Two proposed lower bounds for 4 electrons (3 up, 1 down) in a 3D trap

In the 3D continuum and in oscillator units, 4 electrons (3 up, 1 down) have H = Σ (pᵢ² + rᵢ²)/2 + Σ 3/rᵢⱼ, with six pairs. E is the lowest energy.
Test these claims.
(a) Use 1/r ≥ 3/(2·2.7) − r²/(2·2.7³). Each electron's 3 partners reduce its spring constant by 9/2.7³, and the terms rᵢ·rⱼ average to zero, so E ≥ 8·√(1 − 9/2.7³) + 27/2.7.
(b) The oscillator shells give at least 8, and by convexity the classical potential energy is at least 27/12^(1/3), so E ≥ 8 + 27/12^(1/3).

Final and intermediate bounds are rounded outwards (lower ones down, upper ones up) unless marked otherwise, with their coefficients rounded in the safe direction. The gap comes from the printed bounds.

1. A determinant. Fill the unit oscillator's orbitals, labelled by Cartesian quanta: (0,0,0) (1,0,0) (0,1,0) for spin up; (0,0,0) for spin down. The pair distribution follows from the form factors ⟨a|e^(ik·r)|b⟩, quoted without e^(−x/2), where x = k²/2. Each mode contributes the Laguerre polynomial Lₙ(y) on the diagonal, and the squared modulus (m!/n!)y^(n−m)[Lₘ^(n−m)(y)]² between m < n quanta, with y half the square of that component of k. The squared form factors between different orbitals average to x/3 for (0,0,0)(1,0,0), (0,0,0)(0,1,0); x²/15 for (1,0,0)(0,1,0).
Averaged over directions, the square of the diagonal form factors' sum is 16 − 16x/3 + 8x²/15.
Exchange removes the sum of all squared moduli, 3 + 8x²/15 (spin up) and 1 (spin down).
Halving the rest, Σ⟨e^(ik·rᵢⱼ)⟩ = (6 − 8x/3)e^(−x). By Fourier transformation, xʲe^(−x) adds to ⟨rˢ⟩ the Gaussian's value times (−s/2)(1 − s/2)…(j − 1 − s/2).
In Σ⟨1/rᵢⱼ⟩ the powers of x count as 1, 1/2 times √(2/π), which gives (6 − 4/3)·√(2/π) ≤ 3.7235.
No particle can lose a quantum, so the centre of mass is in its ground state, and the relative motion has the oscillator energy 2 + 9/2 = 13/2, half of it kinetic.

2. The upper bound. Stretching only the relative coordinates by t gives ⟨H⟩ ≤ 3/2 + 13/(4t²) + 13t²/4 + 11.171/t. At t = 1.35, E ≤ 17.49.

3. A bound that holds. 1/r is convex in r², so 1/r ≥ 3/(2d) − r²/(2d³) for any d > 0, which leaves a solvable oscillator. The sum of rᵢⱼ² is the particle number times the sum of squared distances from the centre of mass, so only the relative modes soften, to a frequency Ω. Here Ω² = 1 − 12/d³ and the constant is 27/d. Filling shells, the relative modes give at least (13/2)Ω. At and near the optimized d:
d = 2.4: Ω = √(1 − 12/2.4³) ≥ 0.3632 and E ≥ 3/2 + (13/2)·0.3632 + 27/2.4 ≥ 15.11
d = 2.7: Ω = √(1 − 12/2.7³) ≥ 0.6247 and E ≥ 3/2 + (13/2)·0.6247 + 27/2.7 ≥ 15.56
d = 3.3: Ω = √(1 − 12/3.3³) ≥ 0.8161 and E ≥ 3/2 + (13/2)·0.8161 + 27/3.3 ≥ 14.98

4. The claims.
(a) comes to about 15.89, which the bounds here don't decide. The argument fails. Σ rᵢ·rⱼ over pairs can be as low as −Σ rᵢ²/2, which replaces 3 by 4 for the relative modes.
(b) comes to 19.79 (rounded down), and is false: the trial state lies at least 2.3 below it. Both numbers use the whole trap.

Result: 15.56 ≤ E ≤ 17.49. The gap is 20.3% of the trial energy's rise above the free level, 17.49 − 8 = 9.49.